Gap at charge neutrality of a Dirac cone in a rectangular superlattice with plane group pg

In the infinite plane, H = σ·p + U + mσz with p = −i∇ and

U = 0.3 C₁ − 0.4 C₂ + 0.3 C₃
m = 0.5
C₁ = cos x
C₂ = sin x cos y
C₃ = sin 2y

The coordinates are the phases of the reciprocal basis vectors b₁ and b₂, the second anticlockwise of the first, and energies are in units of ħ|b₁| times the cone's velocity. Reciprocal vectors G = (h, j) have integer entries, and |G|² = h² + 0.5j². Number the bands in order as …, −1, 1, …, continuing from the bare cones. Bound Δ = min E₁(k) − max E₋₁(k). Γ is the point k = 0.

Bounds, including those on ‖W‖ and |k| below, are rounded outwards (lower ones down, upper ones up). Percentages and bounds on Δ come from the printed numbers.

Subdivision bounds the two entries of W = U + mσz: −0.23 ≤ 0.5 + 0.3 C₁ − 0.4 C₂ + 0.3 C₃ ≤ 1.23 and −1.23 ≤ −0.5 + 0.3 C₁ − 0.4 C₂ + 0.3 C₃ ≤ 0.23. So ‖W‖ ≤ 1.23.

H has no lowest level, so a truncated matrix A gives no bound by itself. In the window |E| < 0.68, and for |k| ≤ 0.613, an omitted wave keeps a margin d = |G| − 0.613 − 1.23 − 0.68. If every d is positive, the omitted block of H − E has an inverse between ±1/d, even while W is being switched on. So by the Schur complement, with N states kept, bands −1 and 1 lie between levels N/2 and N/2 + 1 of A − R and the same levels of A + R, where R = Σ W|p⟩⟨p|W/d over the omitted states. A bound counts only if it falls inside the window. Where a coarse search puts the edges:

states | least d | E₋₁ at (0, 0), in A | certified | E₁ at (0, 0), in A | certified
22 | (√3 − 0.613) − 1.91 ≈ −0.79 | −0.4166 | no bound | 0.4166 | no bound
46 | (√5.5 − 0.613) − 1.91 ≈ −0.18 | −0.4102 | no bound | 0.4102 | no bound
94 | (√11 − 0.613) − 1.91 ≈ 0.79 | −0.40845 | [−0.40853, −0.40836] | 0.40845 | [0.40836, 0.40853]

In A, E₋₁ is too low with 22 or 46 states, and E₁ is too high with 22 or 46 states. The lattice's symmetries, with the spin turned to match and time reversed for each reflection, leave 1/2 of the zone, a quadrilateral with corners X = (1/2, 0), X′ = (−1/2, 0), S = (1/2, 1/2) and S′ = (−1/2, 1/2).

k | bare cones | E₋₁ | E₁
(0, 0) | 0, 0 | [−0.409, −0.408] | [0.408, 0.409]
(0, 1/2) | −0.35, 0.35 | [−0.506, −0.504] | [0.504, 0.506]
X | −0.50, 0.50 | [−0.529, −0.528] | [0.528, 0.529]
S | −0.61, 0.61 | [−0.586, −0.584] | [0.584, 0.586]

A is affine in k. On a triangle, the top Ritz value of A + R in the centre's states up to band −1 is convex, and so greatest at a corner. Six triangles give E₋₁ ≤ −0.372:

corners | top Ritz value there
(−1/4, 1/8), X′, S′ | −0.448, −0.511, −0.557
(0, 1/4), (−1/4, 1/8), S′ | −0.388, −0.452, −0.545
(0, 1/4), S, S′ | −0.425, −0.454, −0.457
(1/4, 1/8), S, (0, 1/4) | −0.453, −0.543, −0.388
X, X′, (0, 1/4) | −0.374, −0.372, −0.422
X, S, (1/4, 1/8) | −0.511, −0.556, −0.449

For E₁, add to A − R a large multiple of the projector on the centre's states up to band −1. By its rank, the least eigenvalue is still at most the level that bounds E₁. That is concave, and so least at a corner. Six triangles give E₁ ≥ 0.369:

corners | least eigenvalue there
(−1/4, 1/8), X′, S′ | 0.447, 0.511, 0.557
(0, 1/4), (−1/4, 1/8), S′ | 0.387, 0.452, 0.544
(0, 1/4), S, S′ | 0.425, 0.452, 0.455
(1/4, 1/8), S, (0, 1/4) | 0.453, 0.542, 0.387
X, X′, (0, 1/4) | 0.371, 0.369, 0.422
X, S, (1/4, 1/8) | 0.511, 0.556, 0.449

Conversely, E₋₁ ≥ −0.40853 at Γ and E₁ ≤ 0.40853 there too, so Δ ≤ 0.81706. The slack is the distance to that, as a share of its size. Now bisect the worst cell repeatedly, each half keeping its parent's bound if that is better.

triangles | max E₋₁ ≤ | min E₁ ≥ | Δ ≥ | slack | time
6 + 6 | −0.372 | 0.369 | 0.741 | 9.3% | 0.2 s
24 + 24 | −0.401 | 0.401 | 0.802 | 1.8% | 0.95 s
100 + 100 | −0.40836 | 0.40836 | 0.81672 | 0.042% | 4.0 s

So 0.81672 ≤ Δ ≤ 0.81706. Discarding the cells whose bounds rule them out puts the maximum within 0.034 of Γ and the minimum within 0.034 of Γ, up to symmetry.